A one-dimensional cluster ABCD with contact forces

The real line holds one particle A of mass 1, one particle B of mass 5, one particle C of mass 3 and one particle D of mass 1. H = Σpᵢ²/2mᵢ + Σgᵢⱼδ(xᵢ − xⱼ) over six pairs (ħ = 1), where g(AB) = −1, g(AC) = −4, g(AD) = 1, g(BC) = −3, g(BD) = −2 and g(CD) = −1. Is ABCD stable, and where is the bottom E of its spectrum?

Decimal bounds, including those on the margin of stability, are rounded outwards (lower ones down, upper ones up). Percentages come from the printed bounds.

A pair of reduced mass μ has the cusp exp(−κ|x|), with κ = −μg: κ(AB) = 1 × 5/6 = 5/6, κ(AC) = 4 × 3/4 = 3, κ(AD) = −1 × 1/2 = −1/2, κ(BC) = 3 × 15/8 = 45/8, κ(BD) = 2 × 5/6 = 5/3 and κ(CD) = 1 × 3/4 = 3/4. So AB is bound at −½ × 5/6 × 1 = −5/12, AC is bound at −½ × 3 × 4 = −6, BC is bound at −½ × 45/8 × 3 = −135/16, BD is bound at −½ × 5/3 × 2 = −5/3 and CD is bound at −½ × 3/4 × 1 = −3/8.

Hall–Post: the internal kinetic energy is the sum of the pairs' relative ones with weights (mᵢ + mⱼ)/10, and each weight divides that pair's energy. Dropping the AD repulsion leaves E ≥ −(5/12)/(3/5) − 6/(2/5) − (135/16)/(4/5) − (5/3)/(3/5) − (3/8)/(2/5) = −17255/576 ≥ −29.9566.

Barta: E is at least the least Hψ/ψ of any positive ψ. The product ψ of the six cusps cancels every δ, and decays in each gap at the rate a = Σκ of the pairs spanning it. With vᵢ = −∂ᵢ ln ψ/mᵢ, the twelve orderings up to reflection have
ordering | a | v | Hψ/ψ = −Σ½mv² | probability
ABCD | 10/3, 235/24, 23/12 | −10/3, −31/24, 21/8, 23/12 | −6307/288 | 0.1657
ABDC | 10/3, 235/24, 75/8 | −10/3, −31/24, 5/12, 25/8 | −7045/288 | 0.0339
ACBD | 10/3, 161/24, 23/12 | −10/3, −9/8, 23/24, 23/12 | −3337/288 | 0.2419
ACDB | 10/3, 161/24, 65/8 | −10/3, −9/8, −17/12, 13/8 | −4337/288 | 0.0571
ADBC | 10/3, 25/4, 75/8 | −10/3, −35/12, −5/8, 25/8 | −7325/288 | 0.0531
ADCB | 10/3, 25/4, 65/8 | −10/3, −35/12, −5/8, 13/8 | −4895/288 | 0.0613
BACD | 65/8, 235/24, 23/12 | −13/8, −5/3, 21/8, 23/12 | −5807/288 | 0.0680
BADC | 65/8, 235/24, 75/8 | −13/8, −5/3, 5/12, 25/8 | −6545/288 | 0.0139
BCAD | 65/8, 25/4, 23/12 | −13/8, 5/8, 13/3, 23/12 | −5303/288 | 0.1065
BDAC | 65/8, 161/24, 75/8 | −13/8, 17/12, −8/3, 25/8 | −7433/288 | 0.0203
CABD | 75/8, 161/24, 23/12 | −25/8, 8/3, 23/24, 23/12 | −6433/288 | 0.0860
CBAD | 75/8, 25/4, 23/12 | −25/8, 5/8, 13/3, 23/12 | −7733/288 | 0.0923
The least value, in CBAD, proves E ≥ −7733/288 ≥ −26.8507. The probabilities go as 1/Πa, and averaging with their unrounded values gives E ≤ −19.0845.

The v need not be a gradient. Squaring ∂ᵢ + mᵢvᵢ proves E ≥ −max Σ½mv² whenever the separation speeds of two neighbours, before and after their exchange, add up to at least −2g: 2 for AB, 8 for AC, −2 for AD, 6 for BC, 4 for BD and 2 for CD. The optimum rounds to this, with v reversed and negated in mirror images.
ordering | v | Σ½mv²
ABCD | −3.51, −1.11, 2.32, 2.11 | 19.53995
ABDC | −3.02, −1.17, 0.55, 2.76 | 19.5601
ACBD | −4.52, −1.34, 1.23, 2.42 | 19.61905
ACDB | −4.28, −1.16, −1.04, 1.77 | 19.55065
ADBC | −2.81, −2.79, −0.51, 2.72 | 19.58795
ADCB | −3.46, −2.82, −0.94, 1.83 | 19.65965
BACD | −1.54, −1.94, 2.58, 1.93 | 19.65785
BADC | −1.53, −1.38, 0.26, 2.91 | 19.5404
BCAD | −1.73, 0.87, 4.35, 1.71 | 19.5409
BDAC | −1.46, 1.44, −2.2, 2.68 | 19.5594
CABD | −2.97, 1.85, 1, 2.1 | 19.6476
CBAD | −2.75, 0.65, 3.5, 1.48 | 19.6202
In ACBD, for instance, AC has 3.18 + 4.82 = 8 with CABD, CB has 2.57 + 3.43 = 6 with ABCD and BD has 1.19 + 2.81 = 4 with ACDB. Hence E ≥ −19.65965.

For an upper bound, let the rate in a gap depend freely on the two groups that it separates: a = 3.7 for A–BCD, 8.3 for B–ACD, 8.9 for C–ABD, 2 for D–ABC, 9.6 for AB–CD, 7.4 for AC–BD and 6.1 for AD–BC.
ordering | probability | v | Σ½mv² | contacts Σga
ABCD | 0.1629 | −3.7, −1.18, 38/15, 2 | 21.95 | −3.7 − 28.8 − 2 = −34.5
ABDC | 0.0366 | −3.7, −1.18, 0.7, 89/30 | 23.77 | −3.7 − 19.2 − 8.9 = −31.8
ACBD | 0.2113 | −3.7, −37/30, 1.08, 2 | 14.04 | −14.8 − 22.2 − 4 = −41
ACDB | 0.0509 | −3.7, −37/30, −0.9, 1.66 | 16.42 | −14.8 − 7.4 − 16.6 = −38.8
ADBC | 0.0576 | −3.7, −2.4, −0.56, 89/30 | 23.71 | 3.7 − 12.2 − 26.7 = −35.2
ADCB | 0.0618 | −3.7, −2.4, −11/15, 1.66 | 17.42 | 3.7 − 6.1 − 24.9 = −27.3
BACD | 0.0726 | −1.66, −1.3, 38/15, 2 | 19.36 | −8.3 − 38.4 − 2 = −48.7
BADC | 0.0163 | −1.66, −1.3, 0.7, 89/30 | 21.18 | −8.3 + 9.6 − 8.9 = −7.6
BCAD | 0.1143 | −1.66, 11/15, 4.1, 2 | 18.10 | −24.9 − 24.4 + 2 = −47.3
BDAC | 0.0212 | −1.66, 0.9, −1.5, 89/30 | 21.62 | −16.6 + 7.4 − 35.6 = −44.8
CABD | 0.0879 | −89/30, 1.5, 1.08, 2 | 19.24 | −35.6 − 7.4 − 4 = −47
CBAD | 0.1066 | −89/30, 0.56, 4.1, 2 | 24.39 | −26.7 − 6.1 + 2 = −30.8
The unrounded entries give E ≤ −19.3055, and sums of 3, 8 and 24 such functions give −19.3429, −19.4017 and −19.4276 (1.0 s).

Against E ≤ −19.4276, relative gaps are 54% for Hall–Post, 38% for Barta and 0.86% for the unrounded v, whose bound is −19.5942 (50 ms). Dropping the AD repulsion lowers that to −20.854. Uncertified, the optimum's multipliers (and the trial state) give probability 0.174 (0.195) to ACBD, 0.164 (0.164) to ABCD and 0.119 (0.118) to BCAD, the trial state's three likeliest orderings, while ⟨δ⟩ is 2.65 (2.73) for AB, 3.42 (3.38) for AC, 1.07 (1.17) for AD, 6.11 (6.07) for BC, 1.95 (1.94) for BD and 1.72 (1.72) for CD.

The same bound on the fragments gives thresholds of at least −17.4135 for D + ABC, at least −11.8261 for A + BCD, −135/16 for AD + BC, −23/3 for AC + BD, at least −6.0230 for B + ACD, at least −1.7390 for C + ABD and −19/24 for AB + CD. So ABCD is stable, by at least 2.0141, or about 10% of |E|.